A sum of squares for an Ising–XXZ model on the complete bipartite graph of 3 + 4 sites

Each site has a spin ½ with Pauli matrices X, Y, Z, and a string is a product of these. Enclose the lowest eigenvalue E₀ of
  (a) H = Z₁Z₄ + Z₁Z₅ + Z₁Z₆ + Z₁Z₇ + Z₂Z₄ + Z₂Z₅ + Z₂Z₆ + Z₂Z₇ + Z₃Z₄ + Z₃Z₅ + Z₃Z₆ + Z₃Z₇ + X₃X₇ + Y₃Y₇ + X₂X₅ + Y₂Y₅
  (b) H = Z₁Z₄ + Z₁Z₅ + Z₁Z₆ + Z₁Z₇ + Z₂Z₄ + Z₂Z₅ + Z₂Z₆ + Z₂Z₇ + Z₃Z₄ + Z₃Z₅ + Z₃Z₆ + Z₃Z₇ + 4X₁X₆ + 4Y₁Y₆ + 4X₃X₄ + 4Y₃Y₄

Bounds are rounded outwards (lower ones down, upper ones up). Unless stated otherwise, percentages come from the rounded numbers as printed.

(a) Giving each term its own lowest eigenvalue, E₀ ≥ −16. The aim is to write the energy as a constant plus squares A†A, whose means cannot be negative. H is unchanged by the site permutations (4 6) and (2 3)(5 7). Average the ground state over the group that these generate, and write ≃ between operators that then have equal means. Then H ≃ 2Z₁Z₄ + 2Z₁Z₅ + 4Z₂Z₄ + 2Z₂Z₅ + 2Z₂Z₇ + 2X₂X₅ + 2Y₂Y₅. In A†A, two strings with real coefficients leave a cross term only if they commute, and a relative factor i reverses that. Take
  A₁ = 10 + 3Z₁Z₇ + 2Z₃Z₅ + 4Z₃Z₆ + 2X₃X₇ + 2Y₃Y₇
    A₁² = 137 + 60Z₁Z₇ + 40Z₃Z₅ + 80Z₃Z₆ + 40X₃X₇ + 40Y₃Y₇ + 12Z₁Z₃Z₅Z₇ + 24Z₁Z₃Z₆Z₇ + 16Z₅Z₆ − 8Z₃Z₇ ≃ 137 + 60Z₁Z₅ + 40Z₂Z₇ + 80Z₂Z₄ + 40X₂X₅ + 40Y₂Y₅ + 12Z₁Z₂Z₅Z₇ + 24Z₁Z₂Z₄Z₅ + 16Z₄Z₅ − 8Z₂Z₅
  A₂ = 2Y₂Z₄X₅ − 5Z₁X₂Y₅ − 4X₂Y₅Z₆ + Y₂X₅Z₇ + 2X₂Y₅Z₇
    A₂² = 50 − 20Z₁Z₂Z₄Z₅ − 16Z₂Z₄Z₅Z₆ + 4Z₄Z₇ + 8Z₂Z₄Z₅Z₇ + 40Z₁Z₆ − 10Z₁Z₂Z₅Z₇ − 20Z₁Z₇ − 8Z₂Z₅Z₆Z₇ − 16Z₆Z₇ + 4Z₂Z₅ ≃ 50 − 20Z₁Z₂Z₄Z₅ − 16Z₂Z₄Z₅Z₆ − 12Z₄Z₅ + 40Z₁Z₄ − 10Z₁Z₂Z₅Z₇ − 20Z₁Z₅ + 4Z₂Z₅
Let W = A₁² + A₂², and compare it with the energy term by term:
operator | coefficient in W | in 20H
Z₁Z₄ | 40 | 40
Z₁Z₅ | 60 − 20 = 40 | 40
Z₂Z₄ | 80 | 80
Z₂Z₅ | −8 + 4 = −4 | 40
Z₂Z₇ | 40 | 40
X₂X₅ | 40 | 40
Y₂Y₅ | 40 | 40
Z₁Z₂Z₅Z₇ | 12 − 10 = 2 | 0
Z₁Z₂Z₄Z₅ | 24 − 20 = 4 | 0
Z₄Z₅ | 16 − 12 = 4 | 0
Z₂Z₄Z₅Z₆ | −16 | 0
1 | 137 + 50 = 187 | 0
So 20H ≃ W − 187 + 44Z₂Z₅ − 2Z₁Z₂Z₅Z₇ − 4Z₁Z₂Z₄Z₅ − 4Z₄Z₅ + 16Z₂Z₄Z₅Z₆. As ⟨W⟩ ≥ 0 and no string's mean exceeds 1 in size, E₀ ≥ (−187 − 44 − 2 − 4 − 4 − 16)/20 = −12.85.

For an upper bound, take these blocks side by side (unnormalized, with Z = 1 on ↑):
  |↑⟩ on site 1, with ⟨Z₁⟩ = 1
  5|↑↓↓⟩ − |↓↓↑⟩ on sites 2, 4 and 5, with ⟨Z₂⟩ = 12/13, ⟨Z₄⟩ = ⟨Z₂Z₅⟩ = −1, ⟨Z₅⟩ = ⟨Z₂Z₄⟩ = −12/13, ⟨X₂X₅⟩ = ⟨Y₂Y₅⟩ = −5/13
  5|↑↓↓⟩ − |↓↓↑⟩ on sites 3, 6 and 7, with ⟨Z₃⟩ = 12/13, ⟨Z₆⟩ = ⟨Z₃Z₇⟩ = −1, ⟨Z₇⟩ = ⟨Z₃Z₆⟩ = −12/13, ⟨X₃X₇⟩ = ⟨Y₃Y₇⟩ = −5/13
A term's mean is the product of its parts' means in the blocks. This gives ⟨H⟩ = −1 − 12/13 − 1 − 12/13 − 12/13 − 1 + (12/13)·(−1) + (12/13)·(−12/13) + (12/13)·(−1) + (12/13)·(−12/13) − 12/13 − 1 − 5/13 − 5/13 − 5/13 − 5/13 = −2160/169 ≤ −12.7810.

Hence −12.85 ≤ E₀ ≤ −12.7810, a gap of 0.54% of the trial energy's depth below the spectrum's mean (at 0). Numerically (uncertified) E₀ ≈ −12.7873, so the lower bound has 91% of the slack. Of the unrounded lower bound's slack in the ground state, in shares rounded to add up, the squares in turn hold 50%, 12%, and the leftover terms 38%.

(b) Term by term, E₀ ≥ −28. H is unchanged by the site permutations (5 7) and (1 3)(4 6). Average the ground state over the group that these generate, and write ≃ between operators that then have equal means. Then H ≃ 2Z₁Z₄ + 4Z₁Z₅ + 2Z₁Z₆ + 2Z₂Z₄ + 2Z₂Z₅ + 8X₁X₆ + 8Y₁Y₆. Take
  A₁ = Y₃X₄Z₆ + X₃Y₄Z₆
    A₁² = 2 + 2Z₃Z₄ ≃ 2 + 2Z₁Z₆
  A₂ = 9 + Z₁Z₄ + 2Z₁Z₅ + Z₂Z₆ + 4X₁X₆ + 4Y₁Y₆
    A₂² = 119 + 18Z₁Z₄ + 36Z₁Z₅ + 18Z₂Z₆ + 72X₁X₆ + 72Y₁Y₆ + 4Z₄Z₅ + 2Z₁Z₂Z₄Z₆ + 4Z₁Z₂Z₅Z₆ − 32Z₁Z₆ ≃ 119 + 18Z₁Z₄ + 36Z₁Z₅ + 18Z₂Z₄ + 72X₁X₆ + 72Y₁Y₆ + 4Z₄Z₅ + 2Z₁Z₂Z₄Z₆ + 4Z₁Z₂Z₅Z₆ − 32Z₁Z₆
Let W = 25A₁² + A₂²:
operator | in W | in 9H
Z₁Z₄ | 18 | 18
Z₁Z₅ | 36 | 36
Z₁Z₆ | 25·2 − 32 = 18 | 18
Z₂Z₄ | 18 | 18
Z₂Z₅ | 0 | 18
X₁X₆ | 72 | 72
Y₁Y₆ | 72 | 72
Z₄Z₅ | 4 | 0
Z₁Z₂Z₄Z₆ | 2 | 0
Z₁Z₂Z₅Z₆ | 4 | 0
1 | 25·2 + 119 = 169 | 0
So 9H ≃ W − 169 + 18Z₂Z₅ − 4Z₄Z₅ − 2Z₁Z₂Z₄Z₆ − 4Z₁Z₂Z₅Z₆. Thus E₀ ≥ (−169 − 18 − 4 − 2 − 4)/9 = −197/9 ≥ −21.8889.

For an upper bound, take these blocks side by side:
  3|↑↓↓⟩ − 2|↓↓↑⟩ on sites 1, 5 and 6, with ⟨Z₁⟩ = 5/13, ⟨Z₅⟩ = ⟨Z₁Z₆⟩ = −1, ⟨Z₆⟩ = ⟨Z₁Z₅⟩ = −5/13, ⟨X₁X₆⟩ = ⟨Y₁Y₆⟩ = −12/13
  3|↑↑↓⟩ − 2|↑↓↑⟩ on sites 2, 3 and 4, with ⟨Z₂⟩ = 1, ⟨Z₃⟩ = 5/13, ⟨Z₄⟩ = ⟨Z₂Z₄⟩ = −5/13, ⟨X₃X₄⟩ = ⟨Y₃Y₄⟩ = −12/13, ⟨Z₃Z₄⟩ = −1
  |↓⟩ on site 7, with ⟨Z₇⟩ = −1
This gives ⟨H⟩ = (5/13)·(−5/13) − 5/13 − 1 + (5/13)·(−1) − 5/13 − 1 − 5/13 − 1 − 1 + (5/13)·(−1) + (5/13)·(−5/13) + (5/13)·(−1) + 4·(−12/13) + 4·(−12/13) + 4·(−12/13) + 4·(−12/13) = −3612/169 ≤ −21.3727.

Hence −21.8889 ≤ E₀ ≤ −21.3727, a gap of 2.4% of the trial energy's depth below the spectrum's mean (at 0). Numerically E₀ ≈ −21.4730, so the lower bound has 81% of the slack. The squares hold 0%, 8%, and the leftover terms 92%.